What an optimal T2′ certificate looks like

Example 1: sulfine with its H4–C–S–O dihedral at 92°, in 6-31G

Sulfine (CH₂OS, SMILES C=S=O), turned about its C–S bond so that the dihedral H4–C–S–O is 92° (from 180°). Its nuclei are fixed at these points, in Å:
C −0.179 0.395 −1.29
S −0.216 −0.383 0.14
O 0.602 0.309 1.131
H4 0.566 0.093 −1.999
H5 −0.857 1.186 −1.551
We keep 18 electrons in 28 localized RHF/6-31G orbitals, and freeze 14 core electrons. Filled in Hartree–Fock: 1 = σ(C–S), 2 = π(C–S), 3 = σ(C–H4), 4 = σ(C–H5), 5 = sp(S), 6 = σ(S–O), 7 = π(S–O), 8 = sp(O), 9 = p(O). Empty: 10 = σ*(C–S), 11 = π*(C–S–O), 12 = σ*(C–H4), 13 = σ*(C–H5), 14 = σ*(S–O). Outer (empty, and beyond the valence shells): 15–18 = s, px, py, pz on C; 19–22 = s, px, py, pz on S; 23–26 = s, px, py, pz on O; 27 = s on H4; 28 = s on H5.

H is the Hamiltonian in these orbitals, defined by its integrals rounded to doubles, and E₀ is its lowest singlet energy, in this finite basis and not the continuum. Energies are in millihartree, measured from the Hartree–Fock energy, rounded to −511.03566 hartree. Hartree–Fock means the solution that our iterations reach, which need not be the lowest. Bounds are proved, rounding errors included, and other numbers are only computed. The bounds are rounded outwards, and the windows between them come from the printed numbers. A solve can stop short of its optimum, usually by under 0.1 millihartree, so two solves of the same program can differ slightly.

A lower bound L comes from a semidefinite program that writes H − L as a sum of squares, plus terms that vanish at this electron number and spin. The P, Q and G conditions supply the squares O†O in which O is a sum of terms a_p a_q (P), of terms a†_p a†_q (Q), or of terms a†_p a_q and a constant (G). The T2′ condition supplies (C + u)†(C + u) + (C + v)(C + v)†, whose three-body parts cancel. Here C is a sum of cubic terms a†_p a_q a_r, and u and v are sums of single annihilators. We use the doublet part of T2′, in which C has spin ½ and is a sum of terms E_pq a_r, where E_pq = a†_p↑ a_q↑ + a†_p↓ a_q↓. The dual program minimizes the energy over one- and two-electron density matrices that give the vanishing terms a zero mean and no allowed square a negative one. No real state need have these relaxed density matrices. A square's mean is a quadratic form in its coefficients, so each condition says that this form's matrix has no negative eigenvalue. To write it, we normal-order the terms with respect to Hartree–Fock, and count distinct products of spin-orbital operators as orthonormal.

An upper bound comes from a trial state, for which we try two or more choices of orbitals and starting point, suggested by a rough solve with T2′, and keep the most promising. Apart from the bound, we compute the state's second-order perturbation correction, from a random sample of its terms if there are too many to sum. After the rough solve, each solve starts near the trial state's density matrices or from an earlier solution, so a relaxed value that hardly affects the lower bound can stay too close to the trial state's.

A selected-CI trial state of about 1.5 million determinants in natural orbitals gives E₀ ≤ −354.6, and second-order perturbation theory would lower its energy by 12.4. P, Q and G give E₀ ≥ −472.5, so the window between the bounds is 117.9 wide. Adding T2′ gives E₀ ≥ −370.9, a window of 16.3.

Where the energy is. The pair energy of two occupied orbitals is the mean of the terms of H that move an electron from each into the empty orbitals.
pair (a selection) | in the trial state | relaxed, with P, Q and G | relaxed, with T2′ too
2,2: π(C–S), π(C–S) | −23.9 | −23.7 | −23.6
3,3: σ(C–H4), σ(C–H4) | −16.4 | −23.3 | −17.6
4,4: σ(C–H5), σ(C–H5) | −16.5 | −23.6 | −17.8
6,7: σ(S–O), π(S–O) | −15.1 | −19.3 | −16.1
6,9: σ(S–O), p(O) | −13.2 | −16.7 | −14.2
7,7: π(S–O), π(S–O) | −15.4 | −19.0 | −15.7
7,9: π(S–O), p(O) | −13.2 | −16.8 | −14.3

Where the slack is. The certificate isn't unique, since a conserved quantity such as N̂ times an annihilator can be moved between C and u and v. We move all of those out of C, which makes its coefficients traceless. A block's weight is the sum of its squared coefficients, its rank counts its orthogonal squares that weigh over 1 millihartree, and its slack is the mean of its squares in the trial state. The slacks add up to the window, apart from rounding. A spin multiplet of squares counts once in the rank, and in full in the weight. With T2′, the ranks can depend on how many squares our solver starts with, and need not be what the optimum requires. With P, Q and G alone:
block | rank | weight | slack
singlet P | 182 | 11000 | 10.53
triplet P | 129 | 23000 | 10.04
singlet Q | 33 | 2800 | 10.28
triplet Q | 10 | 880 | 1.95
singlet G | 180 | 30000 | 64.35
triplet G | 107 | 13000 | 20.63
With T2′:
block | rank | weight | slack
singlet P | 68 | 4500 | 0.25
triplet P | 38 | 2000 | 0.02
singlet Q | 10 | 900 | 0.24
triplet Q | 0 | under 1 | 0.00
singlet G | 32 | 3400 | 2.56
triplet G | 12 | 140 | 0.00
T2′ | 32 | 38000 | 13.13

Dressed annihilators. The Hartree–Fock state is annihilated by a_s if s is empty and by a†_s if s is filled. So call a_s the leading term of s, in u if s is empty and in v if it is filled. Let Z be the Gram matrix of the T2′ squares' coefficients, shared equally between the two spins, and let W be its block on the leading terms. Column s of Z W⁻¹ defines a square τ_s with the coefficient 1 on the leading term of s and 0 on the other leading terms. Here W is nearly singular, so in forming the τ_s we don't count the leading terms of 2 and 11. With no repulsion, W could be f − μ on the empty orbitals and μ − f on the filled ones, for the Fock matrix f and a Fermi level μ. The table compares them, for the valence orbitals and one outer orbital of each type. It then gives, in thousandths, the trial state's mean of the leading term's square alone (n_s or 1 − n_s, for one spin), its mean of τ_s, and the mean of τ_s at the relaxed density matrices of P, Q and G, where a negative value is a violation. We start the solver with each W_ss near |f_ss − μ|. We stop it once the bound has settled, so a W_ss that hardly affects the bound can still be well off its optimal value.
orbital (a selection) | f_ss | W_ss | leading term alone | τ_s | τ_s, relaxed
1 σ(C–S) | −903 | 490 | 13.2 | 1.02 | −11.5
2 π(C–S) | −419 | 98 | 322.2 | – | –
3 σ(C–H4) | −720 | 347 | 23.1 | 0.95 | −10.7
4 σ(C–H5) | −718 | 345 | 24.7 | 0.94 | −10.7
5 sp(S) | −706 | 329 | 21.4 | 1.15 | −9.7
6 σ(S–O) | −1108 | 663 | 46.1 | 0.80 | −7.4
7 π(S–O) | −536 | 170 | 85.5 | 2.18 | −24.3
8 sp(O) | −933 | 449 | 17.0 | 0.81 | −8.5
9 p(O) | −551 | 118 | 17.4 | 1.74 | −0.7
10 σ*(C–S) | 431 | 366 | 20.9 | 1.04 | −15.8
11 π*(C–S–O) | 77 | 95 | 369.1 | – | –
12 σ*(C–H4) | 613 | 511 | 22.3 | 0.53 | −4.5
13 σ*(C–H5) | 618 | 515 | 19.1 | 0.52 | −4.6
14 σ*(S–O) | 332 | 271 | 92.9 | 1.35 | −20.6
15 outer s(C) | 1101 | 981 | 1.1 | 0.16 | −0.8
16 outer px(C) | 824 | 724 | 3.1 | 0.26 | −1.7
19 outer s(S) | 449 | 438 | 4.8 | 0.45 | −1.9
20 outer px(S) | 488 | 473 | 3.0 | 0.38 | −1.2
23 outer s(O) | 1640 | 1503 | 4.0 | 0.24 | −1.5
24 outer px(O) | 1223 | 1086 | 5.7 | 0.29 | −2.1
27 outer s(H4) | 864 | 752 | 1.2 | 0.16 | 0.1

Off the diagonal:
orbitals (a selection) | f_st | W_st
6,8 (occupied) | −344 | 273
5,6 (occupied) | −182 | 158
1,5 (occupied) | −179 | 161
2,6 (occupied) | −161 | 139
12,27 (empty) | 404 | 337
13,28 (empty) | 402 | 334
14,23 (empty) | 173 | 146
11,14 (empty) | −143 | −118

Double excitations. If the state has the amplitude t on the excitation i↑ j↓ → a↑ b↓, then to first order τ_a needs the term −t E_bj a_i and τ_i the term t E_jb a_a, in order to vanish on it. First-order perturbation theory with the diagonal of f gives t = −(ai|bj)/Δ, where Δ = f_aa + f_bb − f_ii − f_jj. The trial state's counterpart is ⟨a†_a↑ a†_b↓ a_j↓ a_i↑⟩.
i,j → a,b (a selection) | (ai|bj) | Δ | first-order t | trial state | coefficient in τ_a | in τ_i
1,1 → 10,10: σ(C–S), σ(C–S) → σ*(C–S), σ*(C–S) | 124 | 2668 | −0.046 | −0.056 | 0.056 | −0.058
2,2 → 11,11: π(C–S), π(C–S) → π*(C–S–O), π*(C–S–O) | 106 | 992 | −0.107 | −0.227 | – | –
2,2 → 12,11: π(C–S), π(C–S) → σ*(C–H4), π*(C–S–O) | 1 | 1528 | −0.001 | 0.035 | 0.021 | –
2,2 → 13,11: π(C–S), π(C–S) → σ*(C–H5), π*(C–S–O) | −1 | 1533 | 0.001 | −0.031 | −0.016 | –
2,2 → 14,11: π(C–S), π(C–S) → σ*(S–O), π*(C–S–O) | −7 | 1247 | 0.006 | −0.076 | −0.074 | –
2,4 → 11,11: π(C–S), σ(C–H5) → π*(C–S–O), π*(C–S–O) | −4 | 1291 | 0.003 | −0.037 | – | –
2,5 → 11,11: π(C–S), sp(S) → π*(C–S–O), π*(C–S–O) | 1 | 1279 | −0.001 | −0.044 | – | –
2,6 → 11,11: π(C–S), σ(S–O) → π*(C–S–O), π*(C–S–O) | −10 | 1681 | 0.006 | 0.076 | – | –
2,6 → 14,11: π(C–S), σ(S–O) → σ*(S–O), π*(C–S–O) | −5 | 1936 | 0.003 | 0.038 | 0.011 | –
3,2 → 11,11: σ(C–H4), π(C–S) → π*(C–S–O), π*(C–S–O) | 6 | 1293 | −0.005 | 0.031 | – | −0.023
3,3 → 12,12: σ(C–H4), σ(C–H4) → σ*(C–H4), σ*(C–H4) | 155 | 2666 | −0.058 | −0.074 | 0.068 | −0.062
4,4 → 13,13: σ(C–H5), σ(C–H5) → σ*(C–H5), σ*(C–H5) | 156 | 2672 | −0.058 | −0.074 | 0.068 | −0.061
6,2 → 14,11: σ(S–O), π(C–S) → σ*(S–O), π*(C–S–O) | −6 | 1936 | 0.003 | 0.040 | 0.006 | 0.005
6,6 → 11,11: σ(S–O), σ(S–O) → π*(C–S–O), π*(C–S–O) | 26 | 2370 | −0.011 | −0.030 | – | −0.002
6,6 → 14,14: σ(S–O), σ(S–O) → σ*(S–O), σ*(S–O) | 133 | 2880 | −0.046 | −0.051 | 0.055 | −0.052
7,2 → 11,11: π(S–O), π(C–S) → π*(C–S–O), π*(C–S–O) | −20 | 1109 | 0.018 | 0.108 | – | −0.022
7,2 → 11,14: π(S–O), π(C–S) → π*(C–S–O), σ*(S–O) | −4 | 1364 | 0.003 | 0.053 | – | −0.009
7,2 → 14,11: π(S–O), π(C–S) → σ*(S–O), π*(C–S–O) | 5 | 1364 | −0.004 | 0.045 | 0.022 | −0.008
7,6 → 11,11: π(S–O), σ(S–O) → π*(C–S–O), π*(C–S–O) | 33 | 1798 | −0.018 | −0.034 | – | −0.015
7,7 → 11,11: π(S–O), π(S–O) → π*(C–S–O), π*(C–S–O) | 107 | 1226 | −0.087 | −0.060 | – | −0.135
7,7 → 14,11: π(S–O), π(S–O) → σ*(S–O), π*(C–S–O) | 46 | 1481 | −0.031 | −0.028 | −0.013 | −0.069
7,7 → 14,14: π(S–O), π(S–O) → σ*(S–O), σ*(S–O) | 50 | 1736 | −0.029 | −0.027 | 0.017 | −0.055
8,2 → 11,11: sp(O), π(C–S) → π*(C–S–O), π*(C–S–O) | −5 | 1506 | 0.003 | −0.033 | – | 0.023
8,2 → 11,14: sp(O), π(C–S) → π*(C–S–O), σ*(S–O) | 5 | 1761 | −0.003 | −0.028 | – | −0.005

Other terms. These are the largest coefficients of E_pq a_r in some of the τ_s. Before each we give the integral (sr|pq), to which its product with a†_s contributes.

τ_5, led by sp(S):
p,q,r | (sr|pq) | coefficient
5,5,5: sp(S), sp(S), sp(S) | 610 | −0.17
19,21,5: outer s(S), outer py(S), sp(S) | −70 | 0.13
21,21,5: outer py(S), outer py(S), sp(S) | 359 | −0.12
19,19,5: outer s(S), outer s(S), sp(S) | 356 | −0.12
20,20,5: outer px(S), outer px(S), sp(S) | 351 | −0.09
22,22,5: outer pz(S), outer pz(S), sp(S) | 341 | −0.09
4,4,5: σ(C–H5), σ(C–H5), sp(S) | 213 | 0.07
2,11,5: π(C–S), π*(C–S–O), sp(S) | −98 | 0.07

τ_7, led by π(S–O):
p,q,r | (sr|pq) | coefficient
8,8,11: sp(O), sp(O), π*(C–S–O) | 193 | −0.21
8,7,8: sp(O), π(S–O), sp(O) | 74 | −0.20
8,11,8: sp(O), π*(C–S–O), sp(O) | 46 | −0.19
9,9,11: p(O), p(O), π*(C–S–O) | 172 | −0.17
8,8,7: sp(O), sp(O), π(S–O) | 571 | −0.16
7,11,11: π(S–O), π*(C–S–O), π*(C–S–O) | 107 | −0.13
25,25,11: outer py(O), outer py(O), π*(C–S–O) | 141 | −0.13
23,23,11: outer s(O), outer s(O), π*(C–S–O) | 122 | −0.13

τ_10, led by σ*(C–S):
p,q,r | (sr|pq) | coefficient
8,8,9: sp(O), sp(O), p(O) | 90 | 0.09
9,9,9: p(O), p(O), p(O) | 87 | 0.08
5,5,1: sp(S), sp(S), σ(C–S) | −84 | −0.07
4,4,1: σ(C–H5), σ(C–H5), σ(C–S) | 101 | 0.07
3,3,1: σ(C–H4), σ(C–H4), σ(C–S) | 100 | 0.06
13,13,1: σ*(C–H5), σ*(C–H5), σ(C–S) | 103 | 0.06
12,12,1: σ*(C–H4), σ*(C–H4), σ(C–S) | 101 | 0.06
5,5,5: sp(S), sp(S), sp(S) | 19 | 0.06

τ_14, led by σ*(S–O):
p,q,r | (sr|pq) | coefficient
8,8,8: sp(O), sp(O), sp(O) | 49 | 0.12
6,6,14: σ(S–O), σ(S–O), σ*(S–O) | 608 | 0.09
9,9,6: p(O), p(O), σ(S–O) | −163 | −0.08
8,8,6: sp(O), sp(O), σ(S–O) | −160 | −0.08
11,2,2: π*(C–S–O), π(C–S), π(C–S) | −7 | −0.07
4,4,2: σ(C–H5), σ(C–H5), π(C–S) | −11 | −0.07
5,5,2: sp(S), sp(S), π(C–S) | 11 | 0.07
2,11,2: π(C–S), π*(C–S–O), π(C–S) | −7 | −0.06

How the squares rebuild H. The term a†_s↑ a†_p↓ a_q↓ a_r↑ has the coefficient (sr|pq) in H. The T2′ squares supply it through products of a cubic term with a single operator from u or v, which can carry any of the four indices, and through products of two cubic terms. Up to rounding, the parts in each row add up to the integral.
integral (a selection) | value | single s | single r | single p | single q | two cubic terms | P | Q and G
(3,12|3,12) | 155 | 21 | 39 | 21 | 39 | −4 | 15 | 24
(3,27|12,27) | −72 | −10 | −22 | 1 | −24 | 1 | −18 | −1
(4,13|4,13) | 156 | 21 | 39 | 21 | 39 | −4 | 15 | 24
(4,28|13,28) | −73 | −10 | −22 | 2 | −24 | 0 | −18 | −1
(7,8|7,8) | 74 | 1 | 29 | 1 | 29 | −8 | 0 | 20
(7,8|11,8) | 46 | 1 | 23 | 0 | 21 | 2 | 0 | −1
(8,9|8,9) | 121 | 15 | 6 | 15 | 6 | 3 | 0 | 75
(8,9|23,25) | 58 | 19 | 6 | 7 | 18 | 7 | 0 | 0
(8,9|23,26) | −59 | −21 | −7 | −7 | −19 | −6 | 0 | 0
(12,27|12,27) | 88 | −4 | −17 | −4 | −17 | −7 | 137 | 1
(13,28|13,28) | 87 | −4 | −16 | −4 | −16 | −8 | 134 | 1

Example 2: thioformaldehyde with its C–S bond stretched to 2.25 Å, in 6-31G

The definitions and methods carry over from above, with every symbol now referring to this example.

Thioformaldehyde (CH₂S, SMILES C=S), with its C–S bond stretched from 1.61 to 2.25 Å. Its nuclei are fixed at these points, in Å:
C 0 0 1.453
S 0 0 −0.797
H3 0 −0.922 2.02
H4 0 0.922 2.02
We keep 12 electrons in 20 localized RHF/6-31G orbitals, and freeze 12 core electrons. Filled in Hartree–Fock: 1 = σ(C–S), 2 = σ(C–H3), 3 = σ(C–H4), 4 = s(S), 5 = py(S), 6 = px(S). Empty: 7 = px(C), 8 = σ*(C–S), 9 = σ*(C–H3), 10 = σ*(C–H4). Outer (empty, and beyond the valence shells): 11–14 = s, px, py, pz on C; 15–18 = s, px, py, pz on S; 19 = s on H3; 20 = s on H4.

Energies are in millihartree, measured from the Hartree–Fock energy, rounded to −436.34675 hartree.

A selected-CI trial state of about 500,000 determinants in natural orbitals gives E₀ ≤ −211.6, and second-order perturbation theory would lower its energy by 0.26. P, Q and G give E₀ ≥ −263.2, so the window between the bounds is 51.6 wide. Adding T2′ gives E₀ ≥ −214.9, a window of 3.3.

Where the energy is.
pair (a selection) | in the trial state | relaxed, with P, Q and G | relaxed, with T2′ too
1,1: σ(C–S), σ(C–S) | −16.0 | −21.2 | −16.5
1,2: σ(C–S), σ(C–H3) | −6.7 | −8.7 | −6.9
1,6: σ(C–S), px(S) | −25.2 | −27.3 | −25.1
2,2: σ(C–H3), σ(C–H3) | −18.1 | −23.6 | −18.3
2,3: σ(C–H3), σ(C–H4) | −6.9 | −9.1 | −7.1
4,4: s(S), s(S) | −5.8 | −8.8 | −5.9
4,5: s(S), py(S) | −4.6 | −6.9 | −4.8
4,6: s(S), px(S) | −4.5 | −6.9 | −4.6
5,6: py(S), px(S) | −4.9 | −6.3 | −5.0
6,6: px(S), px(S) | −11.7 | −12.8 | −11.5

Where the slack is. With P, Q and G alone:
block | rank | weight | slack
singlet P | 106 | 9600 | 5.87
triplet P | 75 | 15000 | 5.03
singlet Q | 17 | 1300 | 4.59
triplet Q | 2 | 62 | 0.30
singlet G | 85 | 15000 | 25.54
triplet G | 52 | 7900 | 10.11
With T2′:
block | rank | weight | slack
singlet P | 44 | 3600 | 0.09
triplet P | 29 | 1600 | 0.01
singlet Q | 6 | 610 | 0.11
triplet Q | 0 | under 1 | 0.00
singlet G | 18 | 1700 | 0.34
triplet G | 3 | 42 | 0.00
T2′ | 24 | 22000 | 2.56

Dressed annihilators. Here W is nearly singular, so in forming the τ_s we don't count the leading terms of 5 and 7.
orbital (a selection) | f_ss | W_ss | leading term alone | τ_s | τ_s, relaxed
1 σ(C–S) | −583 | 209 | 98.1 | 1.39 | −18.4
2 σ(C–H3) | −784 | 328 | 19.2 | 0.38 | −8.5
3 σ(C–H4) | −784 | 328 | 19.2 | 0.38 | −8.5
4 s(S) | −801 | 384 | 9.6 | 0.23 | −7.9
5 py(S) | −341 | 5 | 8.4 | – | –
6 px(S) | −337 | 45 | 251.6 | 4.15 | −29.7
7 px(C) | 23 | 12 | 246.4 | – | –
8 σ*(C–S) | 114 | 105 | 106.9 | 1.84 | −16.3
9 σ*(C–H3) | 542 | 503 | 11.9 | 0.15 | −4.5
10 σ*(C–H4) | 542 | 502 | 11.9 | 0.15 | −4.5
11 outer s(C) | 995 | 921 | 1.6 | 0.03 | −0.5
12 outer px(C) | 721 | 638 | 3.3 | 0.05 | −2.1
15 outer s(S) | 530 | 492 | 3.9 | 0.07 | −0.6
16 outer px(S) | 583 | 529 | 3.9 | 0.06 | −2.8
19 outer s(H3) | 809 | 755 | 1.5 | 0.04 | 0.1

Off the diagonal:
orbitals (a selection) | f_st | W_st
1,4 (occupied) | −124 | 92
1,3 (occupied) | −119 | 89
2,3 (occupied) | −115 | 101
3,5 (occupied) | −14 | 13
10,20 (empty) | 386 | 314
7,12 (empty) | −144 | −66
9,13 (empty) | 106 | 74
9,11 (empty) | −91 | −69

Double excitations.
i,j → a,b (a selection) | (ai|bj) | Δ | first-order t | trial state | coefficient in τ_a | in τ_i
1,1 → 8,8: σ(C–S), σ(C–S) → σ*(C–S), σ*(C–S) | 113 | 1394 | −0.081 | −0.105 | 0.143 | −0.124
1,6 → 8,7: σ(C–S), px(S) → σ*(C–S), px(C) | 63 | 1057 | −0.060 | −0.126 | 0.082 | −0.076
2,1 → 9,8: σ(C–H3), σ(C–S) → σ*(C–H3), σ*(C–S) | 41 | 2023 | −0.020 | −0.018 | 0.019 | −0.010
2,2 → 9,9: σ(C–H3), σ(C–H3) → σ*(C–H3), σ*(C–H3) | 158 | 2652 | −0.060 | −0.080 | 0.071 | −0.057
2,2 → 19,19: σ(C–H3), σ(C–H3) → outer s(H3), outer s(H3) | 71 | 3186 | −0.022 | −0.025 | 0.021 | −0.018
3,3 → 20,20: σ(C–H4), σ(C–H4) → outer s(H4), outer s(H4) | 71 | 3186 | −0.022 | −0.025 | 0.021 | −0.018
3,6 → 8,7: σ(C–H4), px(S) → σ*(C–S), px(C) | −9 | 1258 | 0.007 | 0.025 | −0.027 | 0.015
3,6 → 10,7: σ(C–H4), px(S) → σ*(C–H4), px(C) | 25 | 1686 | −0.015 | −0.022 | 0.013 | −0.003
4,1 → 8,8: s(S), σ(C–S) → σ*(C–S), σ*(C–S) | −12 | 1612 | 0.007 | 0.018 | −0.044 | 0.028
4,4 → 8,8: s(S), s(S) → σ*(C–S), σ*(C–S) | 79 | 1830 | −0.043 | −0.028 | 0.040 | −0.071
4,4 → 15,15: s(S), s(S) → outer s(S), outer s(S) | 46 | 2662 | −0.017 | −0.020 | 0.019 | −0.013
4,5 → 15,17: s(S), py(S) → outer s(S), outer py(S) | 48 | 2261 | −0.021 | −0.026 | 0.026 | −0.014
4,6 → 8,7: s(S), px(S) → σ*(C–S), px(C) | −13 | 1275 | 0.010 | 0.020 | −0.031 | 0.020
5,1 → 17,8: py(S), σ(C–S) → outer py(S), σ*(C–S) | 30 | 1627 | −0.018 | −0.019 | 0.021 | –
5,5 → 8,8: py(S), py(S) → σ*(C–S), σ*(C–S) | 21 | 910 | −0.023 | −0.020 | 0.035 | –
5,5 → 15,15: py(S), py(S) → outer s(S), outer s(S) | 25 | 1742 | −0.014 | −0.020 | 0.021 | –
5,5 → 17,17: py(S), py(S) → outer py(S), outer py(S) | 67 | 1860 | −0.036 | −0.045 | 0.044 | –
5,6 → 17,7: py(S), px(S) → outer py(S), px(C) | 24 | 1290 | −0.019 | −0.017 | 0.019 | –
5,6 → 17,16: py(S), px(S) → outer py(S), outer px(S) | 46 | 1850 | −0.025 | −0.019 | 0.032 | –
6,1 → 8,7: px(S), σ(C–S) → σ*(C–S), px(C) | 7 | 1057 | −0.007 | −0.061 | 0.034 | −0.020
6,3 → 10,7: px(S), σ(C–H4) → σ*(C–H4), px(C) | 7 | 1686 | −0.004 | −0.018 | 0.011 | −0.021
6,6 → 7,7: px(S), px(S) → px(C), px(C) | 57 | 720 | −0.079 | −0.161 | – | −0.015
6,6 → 8,8: px(S), px(S) → σ*(C–S), σ*(C–S) | 20 | 902 | −0.022 | −0.017 | 0.054 | −0.013
6,6 → 16,7: px(S), px(S) → outer px(S), px(C) | 25 | 1280 | −0.020 | −0.021 | 0.028 | −0.059

Other terms.

τ_4, led by s(S):
p,q,r | (sr|pq) | coefficient
15,17,5: outer s(S), outer py(S), py(S) | 64 | −0.11
15,16,6: outer s(S), outer px(S), px(S) | 59 | −0.11
4,6,6: s(S), px(S), px(S) | 88 | −0.10
17,15,5: outer py(S), outer s(S), py(S) | 64 | −0.10
15,15,4: outer s(S), outer s(S), s(S) | 374 | −0.09
15,18,8: outer s(S), outer pz(S), σ*(C–S) | −48 | 0.07
4,8,8: s(S), σ*(C–S), σ*(C–S) | 79 | −0.07
15,6,16: outer s(S), px(S), outer px(S) | 14 | −0.07

τ_15, led by outer s(S):
p,q,r | (sr|pq) | coefficient
17,5,15: outer py(S), py(S), outer s(S) | −49 | 0.05
15,17,5: outer s(S), outer py(S), py(S) | 18 | 0.04
6,4,16: px(S), s(S), outer px(S) | 59 | 0.04
17,15,5: outer py(S), outer s(S), py(S) | 18 | 0.03
4,4,4: s(S), s(S), s(S) | −95 | −0.03
16,6,15: outer px(S), px(S), outer s(S) | −44 | 0.03
15,16,6: outer s(S), outer px(S), px(S) | 18 | 0.03
5,4,17: py(S), s(S), outer py(S) | 64 | 0.03

How the squares rebuild H.
integral (a selection) | value | single s | single r | single p | single q | two cubic terms | P | Q and G
(1,4|15,18) | 23 | 7 | 8 | 4 | −1 | 5 | 0 | 0
(1,8|1,8) | 113 | 20 | 17 | 20 | 17 | 17 | 1 | 23
(2,9|2,9) | 158 | 18 | 41 | 18 | 41 | −3 | 19 | 25
(2,19|9,19) | −73 | −8 | −25 | 1 | −25 | 1 | −15 | −1
(3,10|7,12) | −64 | −7 | −16 | 0 | −21 | −7 | 0 | −13
(4,5|4,5) | 101 | 4 | 1 | 4 | 1 | 2 | 0 | 88
(4,5|4,17) | −42 | −7 | −1 | −9 | −16 | −1 | 0 | −8
(4,6|4,6) | 88 | 31 | −1 | 31 | −1 | −2 | 0 | 29
(4,6|4,16) | −40 | −10 | −1 | −10 | −13 | 0 | 0 | −6
(4,6|15,16) | 59 | 34 | 2 | 1 | 14 | 8 | 0 | 0
(7,12|7,12) | 102 | 0 | 27 | 0 | 27 | 7 | 28 | 12
(9,19|9,19) | 87 | −6 | −21 | −6 | −21 | −9 | 148 | 1